Local energies for the spin-1 XXZ model on a star with four arms

The bonds ⟨ij⟩ are 1–2, 1–3, 1–4, 1–5. H = Σ J [SᵢˣSⱼˣ + SᵢʸSⱼʸ + Δ SᵢᶻSⱼᶻ], in the sector whose total Sᶻ is N below its maximum. Enclose the lowest eigenvalue E₀ for
  (a) N = 4; J = 2; Δ = 3
  (b) N = 4; J = 2; Δ = 1/2

Bounds are rounded outwards (lower ones down, upper ones up). Percentages come from the rounded numbers as printed.

(a) Turn site 1 by π about z, which reverses the sign of the transverse terms (Marshall). Label each site by its number m of steps down from Sᶻ = 1, and write each coefficient as ψ times the root of the product of the binomial coefficients C(2, m). No off-diagonal element is positive, so by Perron–Frobenius some ground state is nonnegative and has every symmetry. Up to the site permutations (2 3 4 5) and (2 3), the amplitudes (with their weights) are ψ₁ on 22000 (4), ψ₂ on 21100 (24), ψ₃ on 12100 (48), ψ₄ on 11110 (64), ψ₅ on 02200 (6), ψ₆ on 02110 (48), ψ₇ on 01111 (16). The weight w counts the configurations that share an amplitude, times that product. H is symmetric for the squared norm Σ wψ², and ⟨H⟩ = Σ wψ(Hψ)/Σ wψ². On the amplitudes, H acts as
  (Hψ)₁ = −12ψ₁ − 12ψ₃
  (Hψ)₂ = −12ψ₂ − 4ψ₃ − 8ψ₄
  (Hψ)₃ = −ψ₁ − 2ψ₂ − ψ₅ − 4ψ₆
  (Hψ)₄ = −3ψ₂ − 3ψ₆ − 2ψ₇
  (Hψ)₅ = −8ψ₃
  (Hψ)₆ = −4ψ₃ − 4ψ₄
  (Hψ)₇ = −8ψ₄
The row sums are −24, −24, −8, −8, −8, −8, −8, so E₀ ≥ −24 (Gershgorin).

For any positive ψ, the lowest level is a weighted average of the entry-by-entry ratios Hψ/ψ, as the overlap of ψ with that nonnegative ground state shows. So the least ratio is a lower bound (Barta), while ⟨H⟩ is an upper bound. ψ = (3, 3, 1, 1, 1, 1, 1) gives Hψ = (−48, −48, −14, −14, −8, −8, −8), with ratios −16, −16, −14, −14, −8, −8, −8. The least gives E₀ ≥ −16, and ⟨H⟩ = (−576 − 3456 − 672 − 896 − 48 − 384 − 128)/(36 + 216 + 48 + 64 + 6 + 48 + 16) = −440/31 ≤ −14.1935.

ψ = (20, 20, 5, 5, 3, 3, 3) gives Hψ = (−300, −300, −75, −75, −40, −40, −40), with ratios of about −15, −15, −15, −15, −13.33, −13.33, −13.33. The least gives E₀ ≥ −15, and ⟨H⟩ = (−24000 − 144000 − 18000 − 24000 − 720 − 5760 − 1920)/(1600 + 9600 + 1200 + 1600 + 54 + 432 + 144) = −3120/209 ≤ −14.9282.

ψ = (53, 53, 13, 13, 7, 7, 7) gives Hψ = (−792, −792, −194, −194, −104, −104, −104), with ratios of about −14.94, −14.94, −14.92, −14.92, −14.86, −14.86, −14.86. The least gives E₀ ≥ −792/53 ≥ −14.9434, and ⟨H⟩ = (−167904 − 1007424 − 121056 − 161408 − 4368 − 34944 − 11648)/(11236 + 67416 + 8112 + 10816 + 294 + 2352 + 784) ≤ −14.9366.

Hence −14.9434 ≤ E₀ ≤ −14.9366, a gap of 0.23% of the trial energy's depth below the best unsymmetrized configuration (at −12). Numerically (uncertified) E₀ ≈ −14.93669, so the lower bound has 99% of the slack.

(b) Now
  (Hψ)₁ = −2ψ₁ − 12ψ₃
  (Hψ)₂ = −2ψ₂ − 4ψ₃ − 8ψ₄
  (Hψ)₃ = −ψ₁ − 2ψ₂ − ψ₅ − 4ψ₆
  (Hψ)₄ = −3ψ₂ − 3ψ₆ − 2ψ₇
  (Hψ)₅ = −8ψ₃
  (Hψ)₆ = −4ψ₃ − 4ψ₄
  (Hψ)₇ = −8ψ₄
The row sums are −14, −14, −8, −8, −8, −8, −8, so E₀ ≥ −14.

ψ = (3, 3, 2, 2, 2, 2, 2) gives Hψ = (−30, −30, −19, −19, −16, −16, −16), with ratios −10, −10, −9.5, −9.5, −8, −8, −8. The least gives E₀ ≥ −10, and ⟨H⟩ = (−360 − 2160 − 1824 − 2432 − 192 − 1536 − 512)/(36 + 216 + 192 + 256 + 24 + 192 + 64) = −46/5 = −9.2.

ψ = (13, 13, 8, 8, 7, 7, 7) gives Hψ = (−122, −122, −74, −74, −64, −64, −64), with ratios of about −9.38, −9.38, −9.25, −9.25, −9.14, −9.14, −9.14. The least gives E₀ ≥ −122/13 ≥ −9.3847, and ⟨H⟩ = (−6344 − 38064 − 28416 − 37888 − 2688 − 21504 − 7168)/(676 + 4056 + 3072 + 4096 + 294 + 2352 + 784) ≤ −9.2675.

ψ = (61, 61, 37, 37, 32, 32, 32) gives Hψ = (−566, −566, −343, −343, −296, −296, −296), with ratios of about −9.28, −9.28, −9.27, −9.27, −9.25, −9.25, −9.25. The least gives E₀ ≥ −566/61 ≥ −9.2787, and ⟨H⟩ = (−138104 − 828624 − 609168 − 812224 − 56832 − 454656 − 151552)/(14884 + 89304 + 65712 + 87616 + 6144 + 49152 + 16384) ≤ −9.2685.

Hence −9.2787 ≤ E₀ ≤ −9.2685, a gap of 0.14% of the trial energy's depth below the best unsymmetrized configuration (at −2). Numerically E₀ ≈ −9.26853, so the lower bound has over 99% of the slack.